An electron in an orthorhombic nanocrystal with 10 facets

In nm, the crystal is cut out by z ≤ 4, x + y ≤ 5 and x + z ≤ 7, with their images under all sign changes. Bound the lowest eigenvalue λ of the continuum −∇² with hard walls, and the confinement energy 38.1λ/m meV for an effective mass of m = 0.2 electron masses.

Bounds are rounded outwards (lower ones down, upper ones up). Gaps, percentages and energies in meV come from the printed bounds.

facet | copies | corners | area | distance from (0, 0, 0) | copies×area/distance
z = 4 | 2 | (−3, −2, 4), (0, −5, 4), (3, −2, 4), (3, 2, 4), (0, 5, 4), (−3, 2, 4) | 42 | 4 | 21
x + y = 5 | 4 | (5, 0, −2), (3, 2, −4), (0, 5, −4), (0, 5, 4), (3, 2, 4), (5, 0, 2) | 36√2 | 5√2/2 | 288/5
x + z = 7 | 4 | (5, 0, 2), (3, 2, 4), (3, −2, 4) | 4√2 | 7√2/2 | 32/7

The volume is 112 + 240 + 112/3 = 1168/3, and a ball of that volume has a lower level (Faber–Krahn), so λ ≥ 0.4809. A trial state that is constant on scaled copies of the surface gives λ ≤ π²Σ(area/distance)/(3×volume) ≈ π²×83.1714/(3×389.333), at most 0.7028.

The section at height z or −z has the area S = 50 for 0 ≤ z ≤ 2 and 42 + 8z − 2z² for 2 ≤ z ≤ 4. By Faber–Krahn in the plane it costs at least V = (2.4048255…)²π/S, so the lowest level of −f″ + Vf is a lower bound. With each slab's least V, integrate −f″ + Vf = 0.517f downwards from f(4) = 0:

down to z | largest S | V ≥ | −f′/f
3.75 | 43.88 | 0.414 | 3.99
3.5 | 45.50 | 0.399 | 1.98
3.25 | 46.88 | 0.387 | 1.30
3 | 48.00 | 0.378 | 0.955
2.75 | 48.88 | 0.371 | 0.741
2.5 | 49.50 | 0.367 | 0.593
2.25 | 49.88 | 0.364 | 0.483
2 | 50.00 | 0.363 | 0.396
1.75 | 50.00 | 0.363 | 0.325
1.5 | 50.00 | 0.363 | 0.265
1.25 | 50.00 | 0.363 | 0.212
1 | 50.00 | 0.363 | 0.165
0.75 | 50.00 | 0.363 | 0.121
0.5 | 50.00 | 0.363 | 0.080
0.25 | 50.00 | 0.363 | 0.041
0 | 50.00 | 0.363 | 0.0022

With no node and f still growing at the middle, λ ≥ 0.517. Among states even under x → −x, y → −y and z → −z, Liu's Crouzeix–Raviart bound (9568 faces) puts the first two levels above 0.521 and 1.48. Given the second, Lehmann–Goerisch turns each Ritz upper bound into a lower one, here with polynomials on 54 tetrahedra:

degree | functions | lower | upper | gap/upper | time
2 | 74 | 0.5467 | 0.5558 | 1.6% | 20 ms
3 | 246 | 0.54990 | 0.55017 | 0.049% | 40 ms
4 | 580 | 0.549996 | 0.550031 | 0.0064% | 90 ms
6 | 1950 | 0.5500098 | 0.5500133 | 0.00064% | 0.5 s

With 0.5500098 ≤ λ ≤ 0.5500133, the energy is 104.776 to 104.778 meV, of which Faber–Krahn proves 87% and the slices 94%. The lowest level that is odd under x → −x lies in [1.14700, 1.14736], by the same method, so it is 113.72 to 113.80 meV higher. The lowest level that is odd under y → −y lies in [1.14117, 1.14127], by the same method, so it is 112.61 to 112.64 meV higher. The lowest level that is odd under z → −z lies in [1.01506, 1.01525], by the same method, so it is 88.591 to 88.629 meV higher.